Temple and Schur bounds for V₄ as a cubane

All 4 sites are V⁴⁺ (s = 1/2). H = Σ J Sᵢ·Sⱼ over 6 bonds (model values, cm⁻¹):
J = 220 on 1–3
J = 200 on 1–2, 2–4, 3–4
J = 120 on 1–4, 2–3
Bound E(S), the lowest energy of total spin S, and find the ground state's spin.

Bounds are rounded outwards (lower ones down, upper ones up), and the terms of Schur's sum are rounded up. Errors and differences come from the printed numbers.

With S(…) summing spins, H is H₀ = 120 S₁·S₄ + 120 S₂·S₃ + 200 S(1,4)·S(2,3) plus V = 20 S₁·S₃. If S(1,4) and S(2,3) have spins a and b, H₀ has Kambe's levels ε = −40 a(a+1) − 40 b(b+1) + 100 S(S+1) − 180. Also 20 S₁·S₃ ≥ −20×(1/2)×(1/2 + 1) = −15.

By Weyl, a sector's nth level is at least its nth ε − 15; ρ is this bound for n = 2. Its first Kambe state has ⟨H⟩ = η ≥ E, where each bond of V adds J × projection factors × the dot product of the groups it joins. V's squared elements w to other states follow from 6j symbols, and only nonzero ones are listed. Temple gives E ≥ η − Σw/(ρ − η) if η < ρ. The Schur complement gives E ≥ L if L < ρ and Σ w/(ε − 15 − L) ≤ η − L.

S = 1, 3 multiplets: (a, b) = (1, 1) at ε = −140, (0, 1) at −60, (1, 0) at −60.
  η = −140 + 20×(1/2)×(1/2)×(−1) = −145, and ρ = −75.
  To (0, 1) at −60: w = 20²×1/8 = 50
  To (1, 0) at −60: w = 20²×1/8 = 50
  Temple: E ≥ −145 − 100/70 ≥ −146.43.
  Schur: L = −146.41 works, as 50/71.41 + 50/71.41 ≤ 0.7002 + 0.7002 = 1.4004 ≤ 1.41.

S = 0, 2 multiplets: (a, b) = (1, 1) at ε = −340, (0, 0) at −180.
  η = −340 + 20×(1/2)×(1/2)×(−2) = −350, and ρ = −195.
  To (0, 0) at −180: w = 20²×3/16 = 75
  Temple: E ≥ −350 − 75/155 ≥ −350.49.
  Schur: L = −350.49 works, as 75/155.49 ≤ 0.483 ≤ 0.49.

Diagonalization certifies −146.232 ≤ E(1) ≤ −146.231. Errors from that upper end, relative to η − E ≈ −145 + 146.231 = 1.231, with Schur and Ritz keeping the lowest Kambe states exactly:
  Weyl: ≥ −155 (712%)
  Temple: ≥ −146.43 (16%)
  1 state: ≥ −146.41 (15%), ≤ −145 (100%)
Second-order perturbation theory, −145 − 50/80 − 50/80 ≈ −146.250, is too low by 1.5% of η − E.

For other spins Weyl gives E(2) ≥ 245 from (1, 1). So S = 0 is lowest, by between −146.232 + 350 = 203.768 and −146.231 + 350.49 = 204.259 cm⁻¹.